An acceptor in a cubic valence band under uniaxial strain

The Luttinger parameters are γ₁ = 1, γ₂ = 0.2 and γ₃ = 0.4. With spin-3/2 matrices J, in effective atomic units, H = 0.75p² − 0.2Σ_a p_a²J_a² − 0.4Σ_(a<b) p_ap_b(J_aJ_b + J_bJ_a) + 0.25J_z² − 1/r. Enclose E, the lowest level with F_z = L_z + J_z ≡ 1/2 mod 4 and odd parity, in the 3D continuum.

Bounds, including intermediate ones, are rounded outwards (lower ones down, upper ones up). Gaps and percentages come from the printed numbers.

The bands' inverse masses are 0.6 and 1.4 along [001], and 0.2 and 1.8 along [111]. At p = 0 the states J_z = 3/2, 1/2, −1/2, −3/2 have energies 0.5625, 0.0625, 0.0625 and 0.5625, so the lowest edge is E₀ = 0.0625. The kinetic energy is ½p·Gp for a 12×12 matrix G, whose symmetric choice has eigenvalues −0.3211 (×4), 1.121 (×4), 1.8 (×2) and 2.6 (×2). The momenta commute, so −0.07iε_abc J_c + 0.27iε_abc J_c³ can be added to G_ab for free, which makes them 0.1920 (×4), 0.2043 (×4), 1.39875 (×2) and 3.80875 (×2).

The kinetic energy is at least 0.0955p², and the sector's lowest Coulomb level has n = 2, so E ≥ −1/(2·0.191·2²) + 0.0625 ≥ −0.5920. From above, the trial function r e^(−λr) with nℓ, m, spin = 2p, 1, −1/2 has ⟨H⟩ = 0.46λ² − 0.5λ + 0.0625, and λ = 0.54 gives E ≤ −0.0733.

To prove E ≥ ε, show that H − ε has no negative eigenvalue. For a share t of the kinetic energy, write H − ε = [t(p² + λ²)/2 − 1/r] + W. The bracket is diagonal in the Sturmians, which are Coulomb functions with the common exponent λ and ⟨1/r⟩ = 1. Its entries are tλn − 1, with n = radial nodes + ℓ + 1, so only the first few are negative. W is a sum of squares ‖Xψ‖². Projecting each Xψ on a few Sturmians can only lower it, and leaves a finite matrix (Bazley–Fox).

Now every square is projected on n ≤ N + 1 and ℓ ≤ max ℓ + 1. The upper bound is Rayleigh–Ritz's on n ≤ N, with its own λ, and both are checked in interval arithmetic.
N | max ℓ | functions | λ | t | lower | upper | gap/binding | seconds, given λ
2 | 1 | 3 | 1.9 | 0.19 | −0.30 | −0.085 | 1.0 | 0.1
3 | 2 | 6 | 1.7 | 0.18 | −0.217 | −0.097 | 0.56 | 0.1
4 | 3 | 16 | 1.7 | 0.16 | −0.176 | −0.138 | 0.18 | 0.2
6 | 5 | 47 | 2 | 0.1 | −0.1561 | −0.1487 | 0.035 | 0.2
8 | 6 | 89 | 2 | 0.1 | −0.1527 | −0.1501 | 0.012 | 0.2
11 | 7 | 212 | 2 | 0.1 | −0.15172 | −0.15129 | 0.0020 | 0.4
15 | 8 | 356 | 2.5 | 0.068 | −0.15155 | −0.15135 | 9.3e-4 | 0.7
19 | 9 | 690 | 2.5 | 0.068 | −0.151471 | −0.151442 | 1.4e-4 | 3
The binding energy obeys 0.213942 ≤ E₀ − E ≤ 0.213971, and relative gaps use its lower end. The earlier lower bound falls short of the best upper one by 206% (G's least eigenvalue).

At N = 11 and ε = −0.15172, W = ½p·(G − 0.1)p + diag(0.51422, 0.01422, 0.01422, 0.51422).

Keeping only the lowest angular momenta, at N = 11 and the same λ, with t searched afresh:
max ℓ | its weight in ψ at N = 19 (uncertified) | lower | upper
1 | 0.9366 | −0.29 | −0.099
3 | 0.0569 | −0.162 | −0.1453
5 | 0.0060 | −0.1527 | −0.15058

The best Ritz function's moments (uncertified), with the first trial's in brackets, are ⟨1/r⟩ ≈ 0.596 (0.270), ⟨r⟩ ≈ 2.28 (4.63), ⟨p²⟩ ≈ 1.62 (0.292), ⟨J_z⟩ ≈ −0.153 (−0.500) and ⟨J_z²⟩ ≈ 0.586 (0.250).

Other levels, bounded the same way:
sector | level | lower | upper | level − E ≥ | ≤
F_z ≡ 3/2 mod 4, even | 1 | −0.4634 | −0.4604 | −0.3120 | −0.3089
F_z ≡ 1/2 mod 4, even | 1 | −0.7493 | −0.7475 | −0.5979 | −0.5960
F_z ≡ 3/2 mod 4, odd | 1 | −0.14728 | −0.14712 | 0.00416 | 0.00436

Varying the coefficient of J_z²:
coefficient of J_z² | E₀ | binding at least | at most
0 | 0 | 0.37240 | 0.37276
0.125 | 0.03125 | 0.27350 | 0.27381
0.25 | 0.0625 | 0.21394 | 0.21398
0.5 | 0.125 | 0.17002 | 0.17006
1 | 0.25 | 0.15187 | 0.15189